Quantum Max Cut on a polyhedron of 10 triangles and 3 quadrilaterals

On 10 qubits, hᵢⱼ = (1 − SWAPᵢⱼ)/2 projects on a singlet. Bound the top eigenvalue λ of Σ hᵢⱼ over the 21 edges 1–2, 1–5, 1–10, 2–3, 2–4, 2–8, 2–9, 3–4, 3–5, 4–5, 4–7, 4–8, 5–6, 5–7, 6–7, 6–10, 7–8, 7–10, 8–9, 8–10, 9–10.

Bounds are rounded outwards (lower ones down, upper ones up). Percentages come from the printed bounds, and the share of λ that the matching achieves is rounded down.

Any state's score bounds λ from below. A maximum cut, {1,3,6,7,8,9} | {2,4,5,10}, misses 2–4, 4–5, 6–7, 7–8, 8–9, and scores 16/2 as a product state. Singlets on the matching 1–2, 3–5, 4–7, 6–10, 8–9 leave 1/4 on the other edges, and score 5 + 16/4 = 9.

From above, a star of d edges has Σh ≤ (d+1)/2, so the positive parts of 2⟨h⟩ − 1 form a fractional matching. Its dual, yᵢ + yⱼ ≥ 1 with y = 1/2 on every vertex, gives λ ≤ (21 + 5)/2 = 13.

Squares of Hermitian operators are nonnegative, and expand by h² = h and {hᵢⱼ, hᵢₖ} = (hᵢⱼ + hᵢₖ − hⱼₖ)/2. Images are under the 6 symmetries generated by (3 9)(4 8)(5 10) and (2 5)(6 9)(7 8).
  (2 − (h₁,₂ + h₁,₅ + h₁,₁₀))² = 4 − 2(h₁,₂ + h₁,₅ + h₁,₁₀) − 0.5(h₂,₅ + h₂,₁₀ + h₅,₁₀), weight 24
  (8 − 3(h₁,₂ + h₂,₃ + h₂,₄ + h₂,₈ + h₂,₉))² = 64 − 21(h₁,₂ + h₂,₃ + h₂,₄ + h₂,₈ + h₂,₉) − 4.5(h₁,₃ + h₁,₄ + h₁,₈ + h₁,₉ + h₃,₄ + h₃,₈ + h₃,₉ + h₄,₈ + h₄,₉ + h₈,₉), weight 4, 3 images
  (3 − 2(h₂,₃ + h₂,₄ + h₃,₄))² = 9 − 6(h₂,₃ + h₂,₄ + h₃,₄), weight 8, 6 images
  (3 − 2(h₄,₇ + h₄,₈ + h₇,₈))² = 9 − 6(h₄,₇ + h₄,₈ + h₇,₈), weight 19
The weighted sum is ≥ 0, with constant 24×4 + 3×4×64 + 6×8×9 + 19×9 = 1467. Dropping non-edges, each coefficient of −h should reach 132:
  1–2, 1–5, 1–10: 24×2 + 4×21 = 132
  2–3, 2–9, 3–5, 5–6, 6–10, 9–10: 4×21 + 8×6 = 132
  2–4, 2–8, 4–5, 5–7, 7–10, 8–10: 4×21 + 8×6 = 132
  3–4, 6–7, 8–9: 2×4×4.5 + 2×8×6 = 132
  4–7, 4–8, 7–8: 4×4.5 + 19×6 = 132
So λ ≤ 1467/132 < 11.1137.

Diagonalization certifies 10.0811 ≤ λ ≤ 10.0812. Measured from the lower end, the stars are 29% off and these squares 10%. At level k of a hierarchy, a semidefinite program finds the best sum of squares of degree-k polynomials in Paulis or swaps:
  Pauli level 1 (12 moments): λ ≤ 14.1377, 40% off
  swap level 1 (132 moments): λ ≤ 10.4705, 3.9% off
  Pauli level 2 (132 moments, 0.1 s): λ ≤ 10.3615, 2.8% off
  swap level 1 plus products of two edges (657 moments, 2 s): λ ≤ 10.0900, 0.088% off

Uncertified ⟨h⟩ at swap level 1 (in brackets, one of several top eigenstates, symmetrized), for one edge of each symmetry class: 0.64 (0.60) on 1–2, 0.55 (0.60) on 2–3, 0.38 (0.42) on 2–4, 0.50 (0.25) on 3–4, 0.50 (0.47) on 4–7.

Total spin 5 scores 0. For each lower total spin S, the top eigenvalue, and its bound from swap level 1 with ⟨hS²⟩ = S(S+1)⟨h⟩ imposed:
  S = 4, irrep [9,1], dimension 10 − 1 = 9: x/2 ≈ 3.618, where x² − 10x + 20 = 0; bound 3.659
  S = 3, irrep [8,2], dimension 45 − 10 = 35: 6.704; bound 6.808
  S = 2, irrep [7,3], dimension 120 − 45 = 75: 9.006; bound 9.095
  S = 1, irrep [6,4], dimension 210 − 120 = 90: 10.081; bound 10.310
  S = 0, irrep [5,5], dimension 252 − 210 = 42: 10.071; bound 10.349
Only S = 0 and 1 have bounds reaching λ.

By the printed squares alone, the matching achieves 9/11.1137 ≥ 80.9% of λ.